Building Bazley's bound for ¹Σ⁺, ³Σ⁺ and ³Π in NeN¹⁵⁺ at R = 0.4 bohr

Two electrons move in the continuum around fixed nuclei: Ne and N are a distance R apart, where R = 0.4. In atomic units Ĥ = h₁ + h₂ + 1/r₁₂, with h = −∇²/2 − 10/r_Ne − 7/r_N. Energies omit the nuclear repulsion, 70/0.4 = 175. The point group is C∞v, of whose rotations about the z axis only multiples of 45° are used to sort the states. In each of the sectors ¹Σ⁺ (totally symmetric), ³Σ⁺ and ³Π (transforming like x), the levels are E₀ ≤ E₁ ≤ …, with each multiplet counted once. Which configurations carry the lower bound on E₀?

Bounds are rounded outwards (lower ones down, upper ones up). Gaps and percentages come from the printed numbers.

The states of h below −7.6 are counted by the eigenvalues above 1 of its Birman–Schwinger kernel. Expanding that in 1300 Sturmians, with a bound on the rest, shows that eigenvalue number 30 is at most 0.964, so there are only 29: 9×σ + 6×π + 3×δ + φ. Gaussian orbitals |i⟩ approximate those, and 3×σ + 2×π more, marked °, allow for correlation. Bounds on their residuals prove h ≥ Σ eᵢ|i⟩⟨i| − 7.6(1 − P), where P projects on all 36. These are the main ones used below, with their radius about the centre of charge, their mean inverse distance from each kind of centre (which shows where they sit) and their e:

orbital | √⟨r²⟩ | ⟨1/r_Ne⟩ | ⟨1/r_N⟩ | e
1σ | 0.226 | 9.59 | 2.87 | −68.296
2σ | 0.309 | 3.39 | 7.20 | −46.622
1π | 0.434 | 2.87 | 2.44 | −27.157
3σ | 0.597 | 2.73 | 1.71 | −22.927
4σ | 0.53 | 2.64 | 2.76 | −19.338
5σ | 0.75 | 1.69 | 2.22 | −17.602
2π | 0.65 | 1.94 | 2.01 | −16.595
3π | 0.96 | 1.45 | 1.32 | −13.288
6σ | 1.2 | 1.36 | 1.02 | −11.661
8σ | 1.4 | 0.98 | 1.15 | −9.520
6π | 1.7 | 0.87 | 0.81 | −7.839
10σ° | 0.68 | 4.79 | 2.66 | −4.949
11σ° | 0.59 | 5.76 | 5.62 | −2.482
12σ° | 0.66 | 5.28 | 4.81 | −0.336
8π° | 0.75 | 4.08 | 2.33 | 0.365

Without repulsion a configuration has its bare energy, the sum of its e. A state with an electron outside P is only known to lie above −68.296 − 7.6 = −75.896, a ceiling on every bound from these orbitals. Bazley's projection restores part of the repulsion: by Cauchy–Schwarz, 1/r₁₂ is at least the operator that is (Q r₁₂ Q)⁻¹ on a set Q of configurations and 0 elsewhere, so that replacement lowers every level. A bound is set either by an eigenvalue of the matrix inside Q or by something left outside. Q starts from the lowest configuration. Each later step adds the lowest one outside if that holds the bound down, and otherwise the one that gains most at that step. The first few give a certificate: with their bare energies D on a diagonal and a rounded matrix M ≥ Q r₁₂ Q, completing squares in D + M⁻¹ − x leaves as many negative ones as there are eigenvalues below x. That is done with the exact M⁻¹ and shown rounded, without terms under 0.0005, and rounding M and x can leave it a little below the table's row for the same configurations. The conclusions use each table's last row, and not these short certificates.

¹Σ⁺ has 12·13/2 (σ⊗σ) + 8·9/2 (π⊗π) + 3·4/2 (δ⊗δ) + 1·2/2 (φ⊗φ) = 121 configurations. From above, 256 correlated Gaussians give −130.8230, which leaves 5.7690 to recover from bare (1σ)².

added to Q | its bare energy | bound set by | E₀ ≥ | recovered
(1σ)² | −68.296 − 68.296 = −136.592 | Q's matrix | −132.291 | 74.6%
1σ 2σ | −68.296 − 46.622 = −114.918 | Q's matrix | −132.126 | 77.4%
1σ 3σ | −68.296 − 22.927 = −91.223 | Q's matrix | −132.027 | 79.1%
1σ 10σ° | −68.296 − 4.949 = −73.245 | Q's matrix | −131.977 | 80.0%
1σ 6σ | −68.296 − 11.661 = −79.957 | Q's matrix | −131.911 | 81.1%
1σ 12σ° | −68.296 − 0.336 = −68.632 | Q's matrix | −131.847 | 82.2%
1σ 11σ° | −68.296 − 2.482 = −70.778 | Q's matrix | −131.805 | 83.0%
all 121 |  | Q's matrix | −131.392 | 90.1%

For the first three, with x = −132.063:

rows of M | rows of M⁻¹, to four decimals | diagonal of D + M⁻¹ − x
0.234  −0.061  −0.056 | 4.5591  0.6956  0.4358 | 0.0301
−0.061  0.381  0.030 | 0.6956  2.7424  −0.0805 | 19.8874
−0.056  0.030  0.538 | 0.4358  −0.0805  1.9086 | 42.7486

The quadratic form is about 42.749(v₃ + 0.010v₁ − 0.002v₂)² + 19.887(v₂ + 0.035v₁)² + 0.0013v₁². Outside Q nothing is below (2σ)² at −93.244, so E₀ ≥ −132.063, against the table's −132.027.

³Σ⁺ has 12·11/2 (σ⊗σ) + 8·7/2 (π⊗π) + 3·2/2 (δ⊗δ) = 97 configurations. From above, 256 correlated Gaussians give −112.3662, which leaves 2.5518 to recover from bare 1σ 2σ.

added to Q | its bare energy | bound set by | E₀ ≥ | recovered
1σ 2σ | −68.296 − 46.622 = −114.918 | Q's matrix | −112.649 | 88.9%
1σ 5σ | −68.296 − 17.602 = −85.898 | Q's matrix | −112.625 | 89.9%
1σ 12σ° | −68.296 − 0.336 = −68.632 | Q's matrix | −112.602 | 90.8%
2σ 3σ | −46.622 − 22.927 = −69.549 | Q's matrix | −112.582 | 91.5%
1σ 8σ | −68.296 − 9.520 = −77.816 | Q's matrix | −112.564 | 92.2%
2σ 10σ° | −46.622 − 4.949 = −51.571 | Q's matrix | −112.546 | 93.0%
2σ 4σ | −46.622 − 19.338 = −65.960 | Q's matrix | −112.529 | 93.6%
all 97 |  | Q's matrix | −112.421 | 97.9%

For the first three, with x = −112.605:

rows of M | rows of M⁻¹, to four decimals | diagonal of D + M⁻¹ − x
0.441  −0.061  −0.042 | 2.3169  0.2110  0.2114 | 0.0039
−0.061  0.775  −0.105 | 0.2110  1.3429  0.2652 | 28.0499
−0.042  −0.105  0.565 | 0.2114  0.2652  1.8349 | 45.8079

The quadratic form is about 45.808(v₃ + 0.005v₁ + 0.006v₂)² + 28.048(v₂ + 0.007v₁)² + 0.0014v₁². Outside Q nothing is below 1σ 3σ at −91.223, so E₀ ≥ −112.605, against the table's −112.602.

³Π has 12·8 (σ⊗π) + 8·3 (π⊗δ) + 3·1 (δ⊗φ) = 123 configurations. From above, 256 correlated Gaussians give −92.9367, which leaves 2.5163 to recover from bare 1σ 1π.

added to Q | its bare energy | bound set by | E₀ ≥ | recovered
1σ 1π | −68.296 − 27.157 = −95.453 | Q's matrix | −93.294 | 85.8%
1σ 3π | −68.296 − 13.288 = −81.584 | Q's matrix | −93.234 | 88.2%
1σ 8π° | −68.296 + 0.365 = −67.931 | Q's matrix | −93.201 | 89.5%
1σ 6π | −68.296 − 7.839 = −76.135 | Q's matrix | −93.159 | 91.2%
1π 3σ | −27.157 − 22.927 = −50.084 | Q's matrix | −93.138 | 92.0%
1σ 2π | −68.296 − 16.595 = −84.891 | Q's matrix | −93.119 | 92.8%
2σ 2π | −46.622 − 16.595 = −63.217 | Q's matrix | −93.110 | 93.1%
all 123 |  | Q's matrix | −93.008 | 97.2%

For the first three, with x = −93.207:

rows of M | rows of M⁻¹, to four decimals | diagonal of D + M⁻¹ − x
0.464  −0.112  −0.048 | 2.2573  0.3129  0.2567 | 0.0113
−0.112  0.912  −0.127 | 0.3129  1.1745  0.2846 | 12.7975
−0.048  −0.127  0.577 | 0.2567  0.2846  1.8171 | 27.0931

The quadratic form is about 27.093(v₃ + 0.009v₁ + 0.011v₂)² + 12.795(v₂ + 0.024v₁)² + 0.0013v₁². Outside Q nothing is below 1σ 2π at −84.891, so E₀ ≥ −93.207, against the table's −93.201.

Taking out of the full Q every configuration with an orbital of one symmetry lowers the bounds by:

orbitals | ¹Σ⁺ | ³Σ⁺ | ³Π
σ | 5.200 (to bare (1σ)²) | 2.497 (to bare 1σ 2σ) | 2.445 (to bare 1σ 1π)
π | 0.130 | 0.015 | 2.445 (to bare 1σ 1π)
δ | under 0.001 | under 0.001 | 0.011
φ | under 0.001 | unused | under 0.001

The full bounds took 14 s. In the vector that attains each (uncertified), the slack comes from the projected repulsion and from replacing h by e. Those two parts reach from the unrounded bound up to that vector's own true energy, and so need not add up to the gap to the Gaussians' upper bound. That gap is also given relative to the ionization energy (the ion's ground energy, from a separate trial function, less this level's upper bound: −68.287 + 130.823 = 62.536 for ¹Σ⁺, −68.287 + 112.366 = 44.079 for ³Σ⁺, −68.287 + 92.936 = 24.649 for ³Π).

sector | leading weights | true − projected repulsion | ⟨h₁ + h₂⟩ − bare | gap
¹Σ⁺ | (1σ)² 0.996, 1σ 2σ 0.0023, 1σ 3σ 0.00036 | 5.6628 − 5.0959 = 0.5669 | 0.0280 | 0.5690 (0.91%)
³Σ⁺ | 1σ 2σ 0.999 | 2.5142 − 2.4822 = 0.0320 | 0.0254 | 0.0548 (0.12%)
³Π | 1σ 1π 0.997, 1σ 3π 0.0010, 1σ 2π 0.00066 | 2.4666 − 2.4062 = 0.0604 | 0.0174 | 0.0713 (0.29%)